24 free fermions in a polyomino of 15 squares

A · · · ·
B C D E F
G H I J ·
K L M · ·
N O · · ·

A to O are unit squares. Spinless fermions fill the lowest 24 levels λₙ of the continuum −∇² in their union, which has hard walls. Bound each level and the total energy. Which level is sin πx sin πy?

Bounds are rounded outwards (lower ones down, upper ones up). Gaps and percentages come from the printed bounds.

With area 15, the Li–Yau bound on the sum is 2π×24²/15 ≥ 241.2. Cutting the region into rectangles, and freeing each side that isn't entirely wall, lowers every level. A rectangle's levels are π² times the sum of (half-waves/length)² along x and y:

piece | size | hard on | levels/π²
A | 1×1 | left, right, top | 1 + (1/2)² = 5/4; too high: 1 + (3/2)² = 13/4
BCGHKLNO | 2×4 | left, bottom | (1/4)² + (1/8)² = 5/64; (1/4)² + (3/8)² = 13/64; (1/4)² + (5/8)² = 29/64; (3/4)² + (1/8)² = 37/64; (3/4)² + (3/8)² = 45/64; (1/4)² + (7/8)² = 53/64; (3/4)² + (5/8)² = 61/64; (1/4)² + (9/8)² = 85/64; (3/4)² + (7/8)² = 85/64; (5/4)² + (1/8)² = 101/64; (5/4)² + (3/8)² = 109/64; (3/4)² + (9/8)² = 117/64; (1/4)² + (11/8)² = 125/64; (5/4)² + (5/8)² = 125/64; too high: (5/4)² + (7/8)² = 149/64
DIM | 1×3 | bottom, top | 0 + (1/3)² = 1/9; 0 + (2/3)² = 4/9; 0 + 1 = 1; 1 + (1/3)² = 10/9; 1 + (2/3)² = 13/9; 0 + (4/3)² = 16/9; too high: 1 + 1 = 2
EJ | 1×2 | bottom, top | 0 + (1/2)² = 1/4; 0 + 1 = 1; 1 + (1/2)² = 5/4; too high: 1 + 1 = 2
F | 1×1 | right, bottom, top | (1/2)² + 1 = 5/4; too high: (3/2)² + 1 = 13/4

Hard partitions raise every level:

piece | size | levels/π²
A, F, M | 1×1 | 1 + 1 = 2; too high: 1 + 2² = 5
BCGHKLNO | 2×4 | (1/2)² + (1/4)² = 5/16; (1/2)² + (1/2)² = 1/2; (1/2)² + (3/4)² = 13/16; 1 + (1/4)² = 17/16; (1/2)² + 1 = 5/4; 1 + (1/2)² = 5/4; 1 + (3/4)² = 25/16; (1/2)² + (5/4)² = 29/16; 1 + 1 = 2; (3/2)² + (1/4)² = 37/16; (1/2)² + (3/2)² = 5/2; (3/2)² + (1/2)² = 5/2; 1 + (5/4)² = 41/16; (3/2)² + (3/4)² = 45/16; 1 + (3/2)² = 13/4; (3/2)² + 1 = 13/4; too high: (1/2)² + (7/4)² = 53/16
DEIJ | 2×2 | (1/2)² + (1/2)² = 1/2; (1/2)² + 1 = 5/4; 1 + (1/2)² = 5/4; 1 + 1 = 2; (1/2)² + (3/2)² = 5/2; (3/2)² + (1/2)² = 5/2; 1 + (3/2)² = 13/4; (3/2)² + 1 = 13/4; too high: (1/2)² + 2² = 17/4

Crouzeix–Raviart levels μₙ on triangles of diameter at most h give 1/λₙ ≤ 1/μₙ + (0.1893h)² (Liu). This proves λ₂₆ ≥ 27.8, which lets the Lehmann–Goerisch method turn 25 piecewise polynomial Ritz functions into lower bounds. Level by level, there are four lower bounds and two upper ones:

n | ≥ cut | ≥ enclosing 5×5 box | ≥ Liu | ≥ Lehmann | ≤ Ritz | ≤ partitioned
1 | 0.77 | 0.78 | 1.75 | 1.75722 | 1.75723 | 3.09
2 | 1.09 | 1.97 | 3.54 | 3.55247 | 3.55249 | 4.94
3 | 2.00 | 1.97 | 4.47 | 4.49156 | 4.49158 | 4.94
4 | 2.46 | 3.15 | 5.91 | 5.93339 | 5.93341 | 8.02
5 | 4.38 | 3.94 | 7.16 | 7.18740 | 7.18741 | 10.49
6 | 4.47 | 3.94 | 8.20 | 8.25881 | 8.25883 | 12.34
7 | 5.70 | 5.13 | 9.59 | 9.66977 | 9.66980 | 12.34
8 | 6.93 | 5.13 | 10.55 | 10.61345 | 10.61347 | 12.34
9 | 8.17 | 6.71 | 11.74 | 11.81881 | 11.81884 | 12.34
10 | 9.40 | 6.71 | 12.26 | 12.33341 | 12.33343 | 15.43
11 | 9.86 | 7.10 | 12.56 | 12.63951 | 12.63953 | 17.89
12 | 9.86 | 7.89 | 13.96 | 14.04958 | 14.04960 | 19.74
13 | 10.96 | 7.89 | 15.17 | 15.26379 | 15.26381 | 19.74
14 | 12.33 | 9.86 | 16.55 | 16.65435 | 16.65437 | 19.74
15 | 12.33 | 9.86 | 17.07 | 17.22488 | 17.22493 | 19.74
16 | 12.33 | 10.26 | 17.48 | 17.61672 | 17.61675 | 19.74
17 | 13.10 | 10.26 | 19.59 | 19.73920 | 19.73921 | 22.83
18 | 13.10 | 11.44 | 19.60 | 19.80025 | 19.80036 | 24.68
19 | 14.25 | 11.44 | 20.58 | 20.76233 | 20.76236 | 24.68
20 | 15.57 | 12.63 | 23.00 | 23.27418 | 23.27443 | 24.68
21 | 16.80 | 13.42 | 23.26 | 23.49421 | 23.49448 | 24.68
22 | 17.54 | 13.42 | 23.64 | 23.93845 | 23.93875 | 25.30
23 | 18.04 | 14.60 | 23.98 | 24.21794 | 24.21823 | 27.76
24 | 19.27 | 14.60 | 26.40 | 26.69223 | 26.69422 | 32.08

Below, bracketing sums the cut and partitioned columns, and the finer Liu row and the last row sum theirs. The other rows are separate runs. Rows with a polynomial degree use Lehmann–Goerisch and Ritz, on meshes that are plain or graded towards the re-entrant corners. Liu's totals are compared with the last upper bound.

method | size | total ≥ | total ≤ | gap/upper | time
bracketing | 5 and 5 pieces | 240 | 420 | 43% | –
Liu, h = 0.35 | 680 edges | 312.5 | – | 11% | 0.1 s
Liu, h = 0.088 | 11360 edges | 348.0 | – | 0.85% | 3.7 s
degree 2 | 201 functions | no bound, as Ritz value 25 is 28.65 | 363.8 | – | 20 ms
degree 3 | 481 functions | 344.9 | 351.8 | 2.0% | 70 ms
degree 3, graded | 889 functions | 347.6 | 351.4 | 1.1% | 90 ms
degree 5, graded | 3721 functions | 350.9839 | 350.9876 | 0.0011% | 0.5 s

The function sin πx sin πy vanishes on every grid line, so 2π² = 19.739… is an exact level. Only the enclosure of λ₁₇ contains it, so it is that level, and simple. It has 15 nodal domains, where Courant's theorem allows 17.